A donor with mass ratio 2 in a magnetic field of 0.8, m = −1: from a local energy fitted at a few configurations to a proof

An electron moves at distance r from a charge 1 fixed at the origin, and at distance ρ from the z axis. Its mass is 2 along z and 1 across, so throughout, the z terms of ∇² and of products of gradients are divided by 2. A magnetic field of strength 0.8 is parallel to z. In the symmetric gauge, and with spin left out, it adds 0.8²/8 times the squared distance from the axis, and 0.8/2 times the angular momentum about it. E is the lowest level with angular momentum −1 about the z axis. In the crystal's effective atomic units
  H = −∇²/2 + V, with V = −1/r − 2/5 + 2ρ²/25.
A large variational calculation gives E ≈ −0.061263 (computed), and the continuum for this symmetry starts at 0.4. The task is to prove a lower bound without a basis set.

The configurations are 0 ≤ ρ ≤ r. The lowest state is unique and has no nodes beyond those that its symmetry forces, so it is χ times a function of r and ρ, where χ = x − iy. As ∇²χ = 0, ∇²(χf) = χΔf, where Δf = ∇²f + 2∇χ·∇f/χ. Then
  |∇r|² = 1/2 + ρ²/(2r²), |∇ρ|² = 1, ∇r·∇ρ = ρ/r, Δr = 4/r − ρ²/(2r³), Δρ = 3/ρ.

The local energy of φ = χ exp(−S) is
  W = Hφ/φ = V + ΔS/2 − |∇S|²/2.
For any state ψ of this form, integration by parts gives ⟨ψ|H − W|ψ⟩ = ∫|∇ψ − ψ∇φ/φ|²/2 ≥ 0, so E ≥ inf W (Barta's inequality). Here S must be finite inside the region. It may have cusps, but no kink across a surface, which would add a delta function to W. It is easy to choose the coefficients that maximize the lowest W on a sample of configurations, but that proves nothing, since the optimum tends to push W down wherever it is not sampled. So minimize W numerically to find a counterexample, a simple configuration where W is lower, add it to the sample, and optimize again. The coefficients are rounded one at a time, optimizing the rest again. Rounding can lower W a little. The final bound is a round number just below inf W, and its gap to E comes from the printed numbers. Where W can diverge, the constraint is that its leading coefficient is not negative. Limits are for ε → 0⁺.

Take S = αr + βr²ρ²/(5 + r²) + γρ⁴/r² + δ ln(0.5 + r), for which
  ∂S/∂r = α − 2γρ⁴/r³ + δ/(0.5 + r) + 2βrρ²/(5 + r²) − 2βr³ρ²/(5 + r²)²,
  ∂S/∂ρ = 4γρ³/r² + 2βr²ρ/(5 + r²),
  ΔS = 4α/r − αρ²/(2r³) + 24γρ²/r² − 21γρ⁴/r⁴ + 4γρ⁶/r⁶ + 4δ/(r(0.5 + r)) − δρ²/(2r³(0.5 + r)) − δ/(2(0.5 + r)²) − δρ²/(2r²(0.5 + r)²) + 8βr²/(5 + r²) + 17βρ²/(5 + r²) − 21βr²ρ²/(5 + r²)² − 4βρ⁴/(5 + r²)² + 4βr⁴ρ²/(5 + r²)³ + 4βr²ρ⁴/(5 + r²)³.
The last three terms of S were picked by scanning about 55 simple ones, with constants sized from the variational wave function. That scan already optimized S over all configurations, and proved E ≥ −0.0778 with
  S = 0.916r + 0.142r²ρ²/(5 + r²) − 0.03ρ⁴/r² − 0.17 ln(0.5 + r).
Here the coefficients are found again from a sample, and the known optimum's gap to E sets how finely to round, and when to stop.

Begin with a sample of typical configurations, drawn at random from the variational wave function and moved to the nearest points of a coarse grid:
  r = 1.2, ρ = 1 (at 56° to the axis): W ≈ −1.1533 + 1.522α + 1.8278β + 3.9395γ + 0.74871δ − (0.65085α + 0.47461β + 1.025γ + 0.38286δ)² − (0.13428β + 0.83409γ)²
  r = 3, ρ = 3 (perpendicular to the axis): W ≈ −0.013333 + 0.58333α + 3.9326β + 3.5γ + 0.12585δ − (0.70711α + 3.7015β + 4.2426γ + 0.20203δ)²
  r = 2.2, ρ = 2 (at 65° to the axis): W ≈ −0.53455 + 0.81518α + 3.3521β + 3.8747γ + 0.23928δ − (0.67573α + 1.9376β + 2.4167γ + 0.25027δ)² − (0.42885β + 1.4411γ)²
  r = 1.5, ρ = 1 (at 42° to the axis): W ≈ −0.986667 + 1.25926α + 1.96466β + 3.43484γ + 0.539352δ − (0.600925α + 0.515785β + 0.63003γ + 0.300463δ)² − (0.27219β + 0.779607γ)²
  r = 2.5, ρ = 2 (at 53° to the axis): W ≈ −0.48 + 0.736α + 3.2775β + 3.9035γ + 0.19978δ − (0.64031α + 1.8941β + 1.8871γ + 0.21344δ)² − (0.73621β + 1.6962γ)²

Round 1. The best coefficients for the sample are about δ = −5.1, γ = 0.126, β = −0.2775 and α = 3.281, and the lowest W in it is then −0.0269. That is above the computed E, so W must be lower somewhere else.
A counterexample is r = ε, ρ = 0 (at the origin, along the axis), where
  εW → 2α + 4δ − 1.
With these coefficients that is −15, so W → −∞. Add it to the sample.

Round 2. The best coefficients for the sample are about δ = −0.17, γ = 0.008, β = 0.105 and α = 0.841, and the lowest W in it is then −0.0702.
A counterexample is r = ε, ρ = ε (at the origin, perpendicular to the axis), where
  εW → 7α/4 + 7δ/2 − 1.
With these coefficients that is −0.12, so W → −∞. Add it to the sample.

Round 3. The best coefficients for the sample are about δ = −0.12, γ = 0.01, β = 0.105 and α = 0.812, and the lowest W in it is then −0.0711.
A counterexample is r = 1/ε, ρ = 0 (far away, along the axis), where
  W → −α²/4 + 4β − 2/5.
With these coefficients that is −0.1448. Add it to the sample.

Round 4. The best coefficients for the sample are about δ = −0.14, γ = −0.013, β = 0.1286 and α = 0.861, and the lowest W in it is then −0.0714.
A counterexample is r = 1, ρ = 1 (perpendicular to the axis), where
  W ≈ −1.32 + 1.75α + 1.7546β + 3.5γ + 0.94444δ − (0.70711α + 0.43212β + 1.4142γ + 0.4714δ)².
With these coefficients that is −0.1017. Add it to the sample.

Round 5. The best coefficients for the sample are about δ = −0.17, γ = −0.03, β = 0.143 and α = 0.917, and the lowest W in it is then −0.0759.
A counterexample is r = 2.7, ρ = 2.7 (perpendicular to the axis), where
  W ≈ −0.1872 + 0.6481α + 3.851β + 3.5γ + 0.1537δ − (0.7071α + 3.186β + 3.818γ + 0.221δ)².
With these coefficients that is −0.0794. Add it to the sample.

Round 6. The best coefficients for the sample are about δ = −0.17, γ = −0.03, β = 0.141 and α = 0.918, and the lowest W in it is then −0.0768.
No configuration is much lower now. With S = 0.918r + 0.141r²ρ²/(5 + r²) − 0.03ρ⁴/r² − 0.17 ln(0.5 + r), the inequality W ≥ −0.0784, with its denominators cleared, was verified rigorously for all configurations by Bernstein subdivision. That proves E ≥ −0.0784, which leaves a gap of 0.017 to the computed E. This bound is worse than the −0.0778 that the scan had already proved. Without rounding, the lowest W in the sample could reach −0.0765 (computed). So no coefficients can give more than about that, and the rest of the gap needs more terms.